Temple and Schur bounds for Ni₅ as a cubane with a dangling site

All 5 sites are Ni²⁺ (s = 1). H = Σ J Sᵢ·Sⱼ over 7 bonds (model values, cm⁻¹):
J = 24 on 2–3
J = 20 on 1–3
J = 15 on 1–2
J = 12 on 1–4, 2–4, 3–4, 4–5
Bound E(S), the lowest energy of total spin S, and find the ground state's spin.

Bounds are rounded outwards (lower ones down, upper ones up), and the squared elements w and the terms of Schur's sum are rounded up. Errors and differences come from the printed numbers.

With S(…) summing spins, H is H₀ = 15 S₁·S₂ + 20 S(1,2)·S₃ + 12 S(1,2,3,5)·S₄ plus V = 4 S₂·S₃. If S(1,2), S(1,2,3) and S(1,2,3,5) have spins a, b and c, H₀ has Kambe's levels ε = −2.5 a(a+1) + 10 b(b+1) − 6 c(c+1) + 6 S(S+1) − 62. Also 4 S₂·S₃ ≥ −4×1×(1 + 1) = −8.

By Weyl, a sector's nth level is at least its nth ε − 8; ρ is this bound for n = 2. Its first Kambe state has ⟨H⟩ = η ≥ E, where each bond of V adds J × projection factors × the dot product of the groups it joins. V's squared elements w to other states follow from 6j symbols, and only nonzero ones are listed. Temple gives E ≥ η − Σw/(ρ − η) if η < ρ. The Schur complement gives E ≥ L if L < ρ and Σ w/(ε − 8 − L) ≤ η − L.

S = 1, 15 multiplets: (a, b, c) = (2, 1, 2) at ε = −81, (1, 1, 2) at −71, (1, 0, 1) at −67, (0, 1, 2) at −66, …
  η = −81 + 4×(1/2)×(−3) = −87, and ρ = −79.
  To (1, 1, 2) at −71: w = 4²×5/12 < 6.667
  Temple: E ≥ −87 − 6.667/8 ≥ −87.834.
  Schur: L = −87.761 works, as 6.667/8.761 ≤ 0.761 ≤ 0.761.

S = 0, 6 multiplets: (a, b, c) = (1, 0, 1) at ε = −79, (2, 1, 1) at −69, (1, 1, 1) at −59, (0, 1, 1) at −54, …
  η = −79 + 4×(1/2)×(−2) = −83, and ρ = −77.
  Every w vanishes, so E = η.

Diagonalization certifies −87.49379 ≤ E(1) ≤ −87.49378. Errors from that upper end, relative to η − E ≈ −87 + 87.49378 = 0.49378, with Schur and Ritz keeping the lowest Kambe states exactly:
  Weyl: ≥ −89 (305%)
  Temple: ≥ −87.834 (69%)
  1 state: ≥ −87.761 (54%), ≤ −87 (100%)
  2 to 3 states: ≥ −87.516 (4.5%), ≤ −87.461 (6.6%)
  5 states: ≥ −87.49379 (<0.01%), ≤ −87.49378 (<0.01%)
Second-order perturbation theory, −87 − 6.667/10 ≈ −87.667, is too low by 35% of η − E.

For other spins Weyl gives E(2) ≥ −65 from (2, 1, 2), E(3) ≥ −29 from (2, 1, 2), E(4) ≥ 23 from (2, 2, 3), and no less for the rest. So S = 1 is lowest, by between −83 + 87.49378 = 4.49378 and −83 + 87.49379 = 4.49379 cm⁻¹.